The best order of 9 unequal line charges in a linear harmonic trap

9 classical particles move on the x axis: 7 of kind A (charge q = 1, trap energy 0.5x²) and 2 of kind B (charge q = 4, trap energy 1.5x²). A pair at distance r adds −qq′ ln r. Find the order in the ground state, and enclose its energy E₀.

Bounds, including the cost of other orders, are rounded outwards (lower ones down, upper ones up), and the closest rival's energy down and its slack up. Percentages come from the printed bounds.

Clusters first. Write each trap energy as kx²/2. The k total 13, so Lagrange's identity bounds the trap energy below by Σ_pairs kk′r²/26, and each pair can be minimized alone.
pair | number | energy | best r | minimum
AA | 21 | (1/26)r² − ln r | 3.606 | −0.7825
AB | 14 | (3/26)r² − 4 ln r | 4.163 | −3.7053
BB | 1 | (9/26)r² − 16 ln r | 4.807 | −17.1225
So E₀ ≥ −85.43. The sum of a triple's three such pair energies has the minimum (certified as below) AAA −2.001 (×35), AAB −7.500 (×42), BAB −23.154 (×7). Each pair lies in 7 triples, and dividing the total by 7 gives E₀ ≥ −78.16. The 126 clusters of 4, divided by 21, give −73.43. The 126 clusters of 5, divided by 35, give −70.04.

In a fixed order each pair energy is convex in x′ − x, so it lies above its tangent at trial positions, a constant force qq′/r. The particles then decouple. With G the net force on one from the others, minimizing kx²/2 − Gx gives E ≥ E_trial − Σ (kx − G)²/(2k) for that whole order. Take BAAAAAAAB at −3.7, −2, −1.3, −0.6, 0, 0.6, 1.3, 2, 3.7. For each later particle, a row gives the distance, the pair energy and the force on that particle.
B₁ | 1.7, −2.123, 2.353 | 2.4, −3.502, 1.667 | 3.1, −4.526, 1.29 | 3.7, −5.233, 1.081 | 4.3, −5.834, 0.93 | 5, −6.438, 0.8 | 5.7, −6.962, 0.702 | 7.4, −32.024, 2.162
A₂ | 0.7, 0.357, 1.429 | 1.4, −0.336, 0.714 | 2, −0.693, 0.5 | 2.6, −0.956, 0.385 | 3.3, −1.194, 0.303 | 4, −1.386, 0.25 | 5.7, −6.962, 0.702
A₃ | 0.7, 0.357, 1.429 | 1.3, −0.262, 0.769 | 1.9, −0.642, 0.526 | 2.6, −0.956, 0.385 | 3.3, −1.194, 0.303 | 5, −6.438, 0.8
A₄ | 0.6, 0.511, 1.667 | 1.2, −0.182, 0.833 | 1.9, −0.642, 0.526 | 2.6, −0.956, 0.385 | 4.3, −5.834, 0.93
A₅ | 0.6, 0.511, 1.667 | 1.3, −0.262, 0.769 | 2, −0.693, 0.5 | 3.7, −5.233, 1.081
A₆ | 0.7, 0.357, 1.429 | 1.4, −0.336, 0.714 | 3.1, −4.526, 1.29
A₇ | 0.7, 0.357, 1.429 | 2.4, −3.502, 1.667
A₈ | 1.7, −2.123, 2.353
particle | G | kx | slack
B₁ | −10.985 | −11.1 | 0.0022
A₂ | −1.93 | −2 | 0.0025
A₃ | −1.116 | −1.3 | 0.017
A₄ | −0.908 | −0.6 | 0.047
A₅ | 0 | 0 | 0
A₆ | 0.908 | 0.6 | 0.047
A₇ | 1.116 | 1.3 | 0.017
A₈ | 1.93 | 2 | 0.0025
B₉ | 10.985 | 11.1 | 0.0022
The rows' pair energies sum to −66.642 − 11.17 − 9.135 − 7.103 − 5.677 − 4.505 − 3.145 − 2.123, and the trap adds 47.120. The minimum for BAAAAAAAB is therefore in [−62.52, −62.38].

trial for BAAAAAAAB | lower | upper | gap/(Σ_pairs qq′)
equal spacing 0.9 from −3.6, matched to the equilibrium | −80 | −58 | 24%
equilibrium rounded to 0.1 | −62.52 | −62.38 | 0.15%
equilibrium rounded to 0.01 | −62.4019 | −62.3980 | 0.0042%
equilibrium rounded to 0.001 | −62.398515 | −62.398489 | 2.8×10⁻⁵%
Here Σ_pairs qq′ = 93. Measured from the final upper bound, the cluster bounds leave 25%, 17%, 12% and 8.2%.

The closest rival, ABAAAAAAB, taken at −4.4, −2.9, −1.3, −0.6, 0, 0.6, 1.3, 2, 3.7, has the unbalanced forces −0.105, 0.412, −0.089, −0.31, 0.026, 0.336, −0.159, −0.05, −0.061, so it can't go below its energy less its slack, −60.725 − 0.158 = −60.883. Certifying all 20 orders (up to reflection) at their equilibria, in interval arithmetic, took 0.05 s. The table has the lowest 14 and the highest two.
rank | order | spacings | E, at least
1 | BAAAAAAAB | 1.70, 0.70, 0.65, 0.63, 0.63, 0.65, 0.70, 1.70 | −62.398493
2 | ABAAAAAAB | 1.55, 1.54, 0.68, 0.64, 0.63, 0.65, 0.70, 1.70 | −60.75
3 | AABAAAAAB | 0.88, 1.40, 1.45, 0.67, 0.64, 0.65, 0.71, 1.71 | −59.51
4 | ABAAAAABA | 1.55, 1.55, 0.68, 0.64, 0.64, 0.68, 1.55, 1.55 | −59.09
5 | AAABAAAAB | 0.86, 0.76, 1.34, 1.39, 0.67, 0.66, 0.71, 1.71 | −58.64
6 | AAAAAAABB | 0.85, 0.73, 0.67, 0.64, 0.64, 0.66, 1.40, 2.53 | −58.13
7 | AAAABAAAB | 0.85, 0.74, 0.70, 1.32, 1.37, 0.69, 0.72, 1.72 | −58.08
8 | AAAAAABAB | 0.85, 0.73, 0.67, 0.65, 0.66, 1.34, 1.43, 1.77 | −57.85
9 | AABAAAABA | 0.88, 1.40, 1.45, 0.67, 0.65, 0.69, 1.55, 1.55 | −57.84
10 | AAAAABAAB | 0.85, 0.73, 0.68, 0.67, 1.32, 1.37, 0.74, 1.73 | −57.83
11 | AAABAAABA | 0.86, 0.76, 1.34, 1.40, 0.68, 0.70, 1.56, 1.55 | −56.95
12 | AABAAABAA | 0.88, 1.40, 1.46, 0.68, 0.68, 1.46, 1.40, 0.88 | −56.58
13 | AAAABAABA | 0.85, 0.74, 0.70, 1.32, 1.38, 0.72, 1.57, 1.55 | −56.38
14 | AAAAABABA | 0.85, 0.73, 0.68, 0.67, 1.32, 1.42, 1.61, 1.55 | −56.09
19 | AAAAABBAA | 0.85, 0.73, 0.68, 0.67, 1.33, 2.29, 1.41, 0.88 | −54.69
20 | AAAABBAAA | 0.85, 0.74, 0.70, 1.33, 2.25, 1.35, 0.76, 0.86 | −54.04
The first equilibrium's energy is at most −62.398492. So −62.398493 ≤ E₀ ≤ −62.398492, and the ground state is BAAAAAAAB. Any inequivalent order costs at least 1.6 more, about 1.7% of Σ_pairs qq′.